Weighted Anderson clusters for the spin-½ Heisenberg chain of linear tetramers

Each cell n ∈ ℤ has spins aₙ, bₙ, cₙ and dₙ of length ½ (ħ = 1), and

H = Σₙ [aₙ·bₙ + cₙ·dₙ + 0.5 bₙ·cₙ + 2 dₙ·aₙ₊₁].

Bound the ground-state energy per cell, e, by sharing each coupling among its copies in a finite cluster, equally and then optimally.

Gaps and percentage ranges come from the printed, rounded bounds, and the ranges are rounded outwards (lower ends down, upper ends up).

If the translates of K add up to H, then e is at least K's lowest level. All bounds are verified and rounded outwards. On the consecutive sites b₁, c₁, d₁, a₂, b₂ (written b₁…b₂), equal shares give

K = a₂·b₂ + c₁·d₁ + (1/2) b₁·c₁ + 2 d₁·a₂.

The sectors of K begin at −2.143 for total spin ½ (5 multiplets), −1.501 for 3/2 (4) and 1.125 for 5/2 (1). So e ≥ −2.143.

On a₁…c₂, equal shares give

K = (1/2) (a₁·b₁ + a₂·b₂) + c₁·d₁ + (1/4) (b₁·c₁ + b₂·c₂) + 2 d₁·a₂.

The sectors of K begin at −2.2533 for total spin ½ (14 multiplets), −1.937 for 3/2 (14), −1.349 for 5/2 (6) and 1.125 for 7/2 (1). So e ≥ −2.254.

The lowest multiplet has ⟨a₁·b₁⟩ = −0.71 and ⟨a₂·b₂⟩ = −0.22; ⟨b₁·c₁⟩ = −0.19 and ⟨b₂·c₂⟩ = −0.61. To first order, moving part of a positive coupling to a copy with a higher mean raises the level. Optimizing and rounding gives

K = 0.1 a₁·b₁ + 0.9 a₂·b₂ + c₁·d₁ + 0.3 b₁·c₁ + 0.2 b₂·c₂ + 2 d₁·a₂.

The sectors of K begin at −2.121 for total spin ½, −1.975 for 3/2, −1.465 for 5/2 and 1.125 for 7/2. So e ≥ −2.121.

Matrix-product states of bond dimension χ give e ≤ −2.015 (χ = 2), −2.073 (χ = 4), −2.0826 (χ = 8) and −2.0828 (χ = 16 to 48). For 14 of the 36 clusters tried, picked by their results, the table has the lower bound with equal shares, that level's total spin, and the bound with optimized shares. A gap is the distance to −2.0828 as a fraction of |e| ≈ 2.0828.

cluster | spins | states | equal shares | total spin | gap | optimized | gap | time
b₁…b₂ | 5 | 32 | −2.143 | ½ | 2.9% | −2.143 | 2.9% | 0.01 s
b₁…c₂ | 6 | 64 | −2.139 | 0 | 2.7% | −2.139 | 2.7% | 0.01 s
c₁…a₃ | 7 | 128 | −2.197 | ½ | 5.5% | −2.121 | 1.8% | 0.03 s
c₁…b₃ | 8 | 256 | −2.133 | 0 | 2.4% | −2.121 | 1.8% | 0.04 s
b₁…b₃ | 9 | 512 | −2.121 | ½ | 1.8% | −2.102 | 0.92% | 0.04 s
a₁…b₃ | 10 | 1024 | −2.178 | 0 | 4.6% | −2.102 | 0.92% | 0.1 s
b₁…c₃ | 10 | 1024 | −2.117 | 0 | 1.6% | −2.102 | 0.92% | 0.1 s
c₁…d₃ | 10 | 1024 | −2.178 | 0 | 4.6% | −2.102 | 0.92% | 0.1 s
d₁…a₄ | 10 | 1024 | −2.166 | 0 | 4.0% | −2.112 | 1.4% | 0.1 s
c₁…a₄ | 11 | 2048 | −2.152 | ½ | 3.3% | −2.098 | 0.73% | 0.1 s
d₁…b₄ | 11 | 2048 | −2.152 | ½ | 3.3% | −2.098 | 0.73% | 0.1 s
c₁…b₄ | 12 | 4096 | −2.111 | 0 | 1.4% | −2.098 | 0.73% | 0.2 s
b₁…b₄ | 13 | 8192 | −2.111 | ½ | 1.4% | −2.0913 | 0.41% | 0.3 s
b₁…c₄ | 14 | 16384 | −2.108 | 0 | 1.2% | −2.0913 | 0.41% | 1 s

So −2.0913 ≤ e ≤ −2.0828. The lower bound comes from the row b₁…c₄, whose shares are listed below. Optimized, b₁…b₃ already beats the −2.108 of 14 spins with equal shares. The cluster d₁…a₄, which cuts c₁·d₁ on the left and a₄·b₄ on the right, leaves an optimized gap of 0.0292, which is 1.5 times the 0.0192 of b₁…c₃, which cuts a₁·b₁ on the left and c₃·d₃ on the right. On d₁…b₄ optimizing gains 0.054. With the rest kept equal, reweighting aₙ·bₙ and cₙ·dₙ alone recovers 42% of the unrounded gain; bₙ·cₙ alone, 12%; dₙ·aₙ₊₁ alone, 73% (separate gains need not add up).

On b₁…c₄, the rounded shares below, listed from left to right, prove e ≥ −2.0913. At the optimum, some state of the lowest level gives all copies of a term one mean. The means are uncertified.

term | copies' means at equal shares | new shares | common mean at the optimum | trial state
aₙ·bₙ | −0.32, −0.34, −0.31 | 0.29, 0.52, 0.19 | −0.319 | −0.279
cₙ·dₙ | −0.31, −0.34, −0.32 | 0.18, 0.53, 0.29 | −0.319 | −0.279
bₙ·cₙ | −0.59, −0.46, −0.46, −0.59 | 0.02, 0.23, 0.23, 0.02 | −0.495 | −0.549
dₙ·aₙ₊₁ | −0.60, −0.59, −0.60 | 0.47, 1.06, 0.47 | −0.603 | −0.625

The classical energy is −1.125, so fluctuations deepen it by 85.1 to 85.9%. Linear spin-wave theory gives −2.0063, above [−2.0913, −2.0828].

With coupling J on dₙ·aₙ₊₁, the cluster a₁…c₂ has these rounded best shares. The upper bounds use χ ≤ 16.

J | equal-share bound | shares of aₙ·bₙ | bₙ·cₙ | e ≥ | e ≤
0.5 | −1.577 | 0.1, 0.9 | 0.3, 0.2 | −1.5567 | −1.5538
1 | −1.716 | 0.1, 0.9 | 0.3, 0.2 | −1.662 | −1.648
3 | −2.938 | 0, 1 | 0.5, 0 | −2.783 | −2.757
4 | −3.660 | 0, 1 | 0.5, 0 | −3.486 | −3.472